Consistent marginals for a spin-½ chain with XXZ and ZX terms

Each site n ∈ ℤ has a spin ½, with Pauli matrices Xₙ, Yₙ, Zₙ, and

H = Σₙ [XₙXₙ₊₁Zₙ₊₂ + 2 ZₙXₙ₊₁].

Bound the ground-state energy per site, e, by requiring a cluster's density matrix to look translation invariant.

Gaps and percentages come from the printed, rounded numbers, unless stated otherwise.

On sites 1…5, sharing each term equally among its copies gives

K = (1/3) (X₁X₂Z₃ + X₂X₃Z₄ + X₃X₄Z₅) + (1/2) (Z₁X₂ + Z₂X₃ + Z₃X₄ + Z₄X₅),

whose translates add up to H. The lowest of the 32 levels of K is −1.9153. So e ≥ −1.916 (bounds are verified and rounded outwards). Averaged over translations, the true state has the same reduced density matrix (marginal) on sites 1…4 and on 2…5, and minimizing ⟨K⟩ under that condition raises the bound to −1.790. To see what matters, each row below requires one more operator to have the same mean on all its copies in the cluster. Each was picked for its gain and simplicity, from up to 13 tried at that step.

operator | copies' means in the previous optimal density matrix | e ≥ | part of the full gain so far | lost if only this row is dropped (from unrounded values)
ZₙXₙ₊₁ | −0.74, −0.62, −0.49, −0.86 | −1.859 | 45% | 17%
ZₙYₙ₊₂Yₙ₊₃ | −0.65, −0.31 | −1.816 | 79% | 0.1%
XₙYₙ₊₁Yₙ₊₂ | 0.42, 0.54, 0.67 | −1.801 | 91% | 7%
ZₙXₙ₊₂Zₙ₊₃ | 0.61, 0.48 | −1.796 | 95% | 2%
ZₙXₙ₊₁Zₙ₊₂Xₙ₊₃ | 0.557, 0.619 | −1.793 | 98% | 3%
XₙXₙ₊₁Zₙ₊₂ | −0.513, −0.500, −0.478 | −1.792 | 98% | 1%

The multipliers of these conditions add terms that cancel between translates. Rounded, they give the certificate

K′ = 0.28 X₁X₂Z₃ + 0.26 X₂X₃Z₄ + 0.46 X₃X₄Z₅ + 0.21 Z₁X₂ + 0.62 Z₂X₃ + 0.84 Z₃X₄ + 0.33 Z₄X₅ − 0.03 Z₁Y₃Y₄ + 0.03 Z₂Y₄Y₅ − 0.17 X₁Y₂Y₃ + 0.11 X₂Y₃Y₄ + 0.06 X₃Y₄Y₅ + 0.06 Z₁X₃Z₄ − 0.06 Z₂X₄Z₅ − 0.23 Z₁X₂Z₃X₄ + 0.23 Z₂X₃Z₄X₅.

The lowest of the 32 levels of K′ is −1.7923. So e ≥ −1.793. The last row's −1.792 uses the multipliers before rounding, and the full −1.790 uses all the conditions, in separate certificates.

Matrix-product states of bond dimension χ give e ≤ −1.596 (χ = 2), −1.670 (χ = 4), −1.682 (χ = 8), −1.685 (χ = 16) and −1.688 (χ = 32). The best product state found has −1.364, so the correlation energy is about 0.324. The table's three lower bounds impose no condition, equal means for the terms of H, and equal marginals. The gap from the third to −1.688 is given relative to the correlation energy.

cluster | states | no condition | terms of H | marginals | gap | time
1, 2, 3 | 8 | −2.237 | −2.122 | −2.122 | 134% | 0.01 s
1…4 | 16 | −2.079 | −2 | −2 | 96% | 0.01 s
1…5 | 32 | −1.916 | −1.845 | −1.790 | 31% | 0.02 s
1…6 | 64 | −1.852 | −1.782 | −1.763 | 23% | 0.1 s
1…7 | 128 | −1.875 | −1.774 | −1.745 | 18% | 2 s

Hence −1.745 ≤ e ≤ −1.688. The lower bound comes from the marginals on sites 1…7, by a separate certificate that is not printed. On sites 1…7, operators outside H close 34% of the gap left at −1.774.

uncertified mean | optimum on 5 spins | on 7 | trial state
XₙXₙ₊₁Zₙ₊₂ | −0.490 | −0.489 | −0.455
ZₙXₙ₊₁ | −0.650 | −0.628 | −0.617
ZₙYₙ₊₂Yₙ₊₃ | −0.379 | −0.356 | −0.305
XₙYₙ₊₁Yₙ₊₂ | 0.490 | 0.464 | 0.406
ZₙXₙ₊₂Zₙ₊₃ | 0.491 | 0.464 | 0.406
ZₙXₙ₊₁Zₙ₊₂Xₙ₊₃ | 0.606 | 0.517 | 0.484

The optimum has entropy 1.89 bits on sites 1…5 but 2.18 on 1…4, a drop that no translation-invariant state can have. On 1…7 the drop is 0.33 bits.

With coefficient g on O = ZₙXₙ₊₁, equal marginals within sites 1…6 and freshly optimized trial states with χ ≤ 16 give:

g | e ≥ | e ≤ | product state | gap | ⟨O⟩ at the optimum | in the trial state
0.5 | −0.830 | −0.776 | −0.625 | 36% | −0.602 | −0.586
1 | −1.136 | −1.074 | −0.870 | 30% | −0.619 | −0.603
2 | −1.763 | −1.685 | −1.364 | 24% | −0.632 | −0.616
3 | −2.397 | −2.304 | −1.862 | 21% | −0.635 | −0.622
4 | −3.033 | −2.928 | −2.360 | 18% | −0.638 | −0.625